A strict-correlation bound on the ground state of three electrons hopping on 6 sites in a row

A finite lattice model has three spin-½ electrons, at most two per site. The sites are at A 0, B 1, C 2, D 3, E 4, F 5. The Coulomb pair energy 100/r is rounded to w = 100, 50, 33, 25, 20 at distances r = 1, 2, 3, 4, 5. A pair on one site has w = 200. A trap 30r² around C gives the rounded site energies v = A 120, B 30, C 0, D 30, E 120, F 270. With n_i counting the particles on site i, the Hamiltonian is Ĥ = T + Σ v_i n_i + W, where W is the total repulsion and T hops with amplitude −t = −50 along the bonds AB, BC, CD, DE, EF. E₀ is its lowest eigenvalue.

Bounds are rounded outwards (lower ones down, upper ones up). Gaps come from the printed numbers.

The pair energies are
    A   B   C   D   E   F
A 200 100  50  33  25  20
B     200 100  50  33  25
C         200 100  50  33
D             200 100  50
E                 200 100
F                     200

Upper bounds. Without hopping, the best configuration (list of occupied sites) is BCD, with repulsion 100 + 50 + 100 = 250 and site energy 60, so E₀ ≤ 310. A trial vector from diagonalizing 90 states of least |S_z| gives E₀ ≤ 144.66, with ⟨n⟩ = A 0.29, B 0.79, C 0.78, D 0.74, E 0.37, F 0.03. Gaps are relative to the 165.34 that hopping gains.

Lower bounds. For any potential u, Ĥ = (T + Σ (v_i + u_i) n_i) + (W − Σ u_i n_i). The first part describes free fermions, and is at least the sum of its lowest filled levels, which are rounded down here. The second is classical, and is at least its minimum over the 50 configurations.
1. Take u = 0. The filled levels sum to −2·63.14 + 6.88 = −119.40. The classical minimum is 103, at ACF (tied with ADF). So E₀ ≥ −16.40 (gap 97%).
2. Take u = −v, which leaves bare hopping. The filled levels sum to −2·90.10 − 62.35 = −242.55. The classical minimum is 250 + 60 = 310, at BCD. So E₀ ≥ 67.45 (gap 47%).
3. Take the mean field of the trial occupations, Σ_{j≠i} w_ij ⟨n_j⟩ + 100⟨n_i⟩, rounded and shifted: u = (53, 108, 137, 112, 58, 0). The filled levels sum to 2·56.11 + 101.96 = 214.18. The classical minimum is 125 − 248 = −123, at ACE. So E₀ ≥ 91.18 (gap 32%).
4. Maximize over u, which is Kohn–Sham theory with the strictly correlated functional, and round: u = (53, 120, 125, 125, 58, 0). The filled levels sum to 2·56.87 + 109.33 = 223.07. The classical minimum is 183 − 303 = −120, at ACD (tied with BCD, BCE, BDE and BDF). So E₀ ≥ 103.07 (gap 25%).

Before u is rounded, mixtures of the free ground states and of the classical minima share one density, A 0.26, B 0.74, C 0.95, D 0.69, E 0.33, F 0.03 (uncertified). The determinant of the filled levels is itself a trial state, with energy at most 163.2. The gap of 41.59 has two sources: the trial vector lies 13.26 above step 4's sum of levels and 28.33 above its classical minimum. Eight of the vector's likeliest configurations are
configuration | repulsion W | Σu | W − Σu above its minimum | probability
BCD | 100 + 50 + 100 = 250 | 370 | 0 | 0.246
BCE | 100 + 33 + 50 = 183 | 303 | 0 | 0.151
ACD | 50 + 33 + 100 = 183 | 303 | 0 | 0.111
BDE | 50 + 33 + 100 = 183 | 303 | 0 | 0.060
BDD | 50 + 50 + 200 = 300 | 370 | 50 | 0.055
ACE | 50 + 25 + 50 = 125 | 236 | 9 | 0.053
BBD | 200 + 50 + 50 = 300 | 365 | 55 | 0.053
ABD | 100 + 33 + 50 = 183 | 298 | 5 | 0.043

Changing the hopping, with u optimized anew and each gap relative to that hopping's gain:
t | E₀ ≥, with u = 0 | E₀ ≥, best u | E₀ ≤ | gap
2 | 132.4 | 304.01 | 309.41 | 915%
5 | 129.5 | 294.00 | 306.39 | 343%
20 | 93.0 | 234.58 | 266.29 | 73%
50 | −16.4 | 103.07 | 144.66 | 25%
200 | −689.3 | −605.68 | −553.17 | 6.1%